Rydberg blockade on a 19-site patch of the honeycomb lattice, at detuning Δ = −1

19 atoms sit on a triangular grid of spacing 1 (dots are empty):
 1   2   .   .   .
   .   3   4   .   5
 .   6   .   7   8
   .   9  10   .  11
 .  12   .  13  14
   .  15  16   .  17
18  19   .   .   .
A radius of 2.3 blockades 65 pairs. No such pair may be doubly excited. In units of half the Rabi frequency, H = −Σ σˣᵢ − Δk on the allowed configurations, where k counts excited atoms and Δ = −1. Bound the lowest energy E₀.

Bounds, including those on Hψ/ψ, ⟨k⟩ and the cliques' levels, are rounded outwards (lower ones down, upper ones up). Widths come from the printed bounds.

Keeping the blockade only inside the cliques {1,2,3,6}, {4,5,7,8}, {9,10,12,13,15,16}, {11,14,17}, {18,19} enlarges the space, which can only lower the energy. Each clique is then a superatom whose drive grows as √size, with lowest level −(−1 + √(1 + 4×6))/2 = −2, −(−1 + √(1 + 4×4))/2 > −1.562, −(−1 + √(1 + 4×3))/2 > −1.303 and −(−1 + √(1 + 4×2))/2 = −1, so E₀ ≥ −2 − 2×1.562 − 1.303 − 1 = −7.427.

Off-diagonal elements are ≤ 0, so E₀ ≥ min Hψ/ψ for any ψ > 0 (Barta). The N(k) configurations with k excitations leave at most F(k) atoms free to be excited. Take ψ = 0.4ᵏ. Then Hψ/ψ (last column) is lowest for an excited set that leaves the most free:
k | N | such a set | its free atoms | F | −k/0.4 + k − 0.4F ≥
0 | 1 | {} | {1…19} | 19 | −7.6
1 | 19 | {1} | {4,5,7…19} | 15 | −7.5
2 | 106 | {1,18} | {4,5,7…11,13,14,16,17} | 11 | −7.4
3 | 214 | {1,5,17} | {9,10,12,15,18,19} | 6 | −6.9
4 | 136 | {1,5,9,14} | {18,19} | 2 | −6.8
5 | 17 | {1,4,11,16,18} | {} | 0 | −7.5
So this ψ gives E₀ ≥ −7.60. From above, ψ = 0.35ᵏ weights the rows by N×0.1225ᵏ ≈ 1, 2.33, 1.59, 0.393, 0.0306, 0.000469. The unrounded weights give ⟨k⟩ ≥ 1.275, so E₀ ≤ −(−1 + 2/0.35)⟨k⟩ ≤ −6.01.

Now let ψ be any function of k. Barta gives E₀ ≥ −7.33 if every ratio r(k) = ψ(k+1)/ψ(k) has F(k)r(k) ≤ 7.33 + k − k/r(k−1). Rounding each down:
  r(0) = 7.33/19 → 0.38578
  r(1) = (7.33 + 1 − 1/0.38578)/15 → 0.38252
  r(2) = (7.33 + 2 − 2/0.38252)/11 → 0.37286
  r(3) = (7.33 + 3 − 3/0.37286)/6 → 0.38068
  r(4) = (7.33 + 4 − 4/0.38068)/2 → 0.41124
and finally 7.33 + 5 − 5/0.41124 ≈ 0.17 ≥ 0. This is a tridiagonal eigenproblem with squared off-diagonals (k+1)F(k) = 19, 30, 33, 24, 10. Rayleigh's upper bound replaces F(k) by its mean (k+1)N(k+1)/N(k), giving 19, 2²×106/19 ≈ 22.3, 3²×214/106 ≈ 18.2, 4²×136/214 ≈ 10.2, 5²×17/136 ≈ 3.13.

Or each excited atom brings its own factor:
atoms | neighbours | factor | true occupation ≈
1, 18 | 1: {2,3,6} | 0.45 | 0.13
2, 19 | 2: {1,3,4,6} | 0.45 | 0.10
5, 17 | 5: {4,7,8,11} | 0.51 | 0.13
3, 15 | 3: {1,2,4,6,7,9,10} | 0.32 | 0.05
8, 14 | 8: {4,5,7,10,11,13,14} | 0.35 | 0.06
11 | 11: {5,7,8,10,13,14,17} | 0.39 | 0.05
4, 16 | 4: {2,3,5…10} | 0.39 | 0.05
6, 12 | 6: {1,2,3,4,7,9,10,12} | 0.32 | 0.04
9 | 9: {3,4,6,7,10,12,13,15,16} | 0.34 | 0.06
7, 13 | 7: {3,4,5,6,8,9,10,11,13,14} | 0.26 | 0.03
10 | 10: {3,4,6,7,8,9,11…16} | 0.26 | 0.03
Of the 493 configurations, none is worse than the first of these three:
  {2,5,10,17,19} excited, none free: 5 − 2/0.45 − 2/0.51 − 1/0.26 ≥ −7.213
  {2,5,10,17,18} excited, none free: 5 − 2/0.45 − 2/0.51 − 1/0.26 ≥ −7.213
  {1,5,10,17,18} excited, none free: 5 − 2/0.45 − 2/0.51 − 1/0.26 ≥ −7.213
So E₀ ≥ −7.213, against −7.60 with one factor.

Barta's and Rayleigh's bounds, each optimized separately, with parameters counted after symmetry and widths relative to the 6.1544 that driving provably gains:
  ψ(k), from the two tridiagonal eigenvalues (5 parameters): [−7.3296, −6.0293], 21%
  a factor per excited atom (11 parameters): [−7.1115, −6.1417], 16%
  × a function of k (15 parameters): [−6.5160, −6.1458], 6.0%
  × a factor per free atom (25 parameters, 0.1 s): [−6.2075, −6.1542], 0.87%
  × pair factors at distance 2 in the blockade graph (56 parameters, 0.2 s): [−6.1791, −6.1543], 0.40%
  eigenvector (all 493 configurations): [−6.1545, −6.1544]

Elsewhere ψ(k) gives [−3.94, −3.53] at Δ = −4, [−9.31, −7.49] at Δ = 0, [−14.91, −12.39] at Δ = 2 and [−100.51, −100.15] at Δ = 20. For large Δ the ends approach −5Δ − 10/Δ and −5Δ − 3.13/Δ.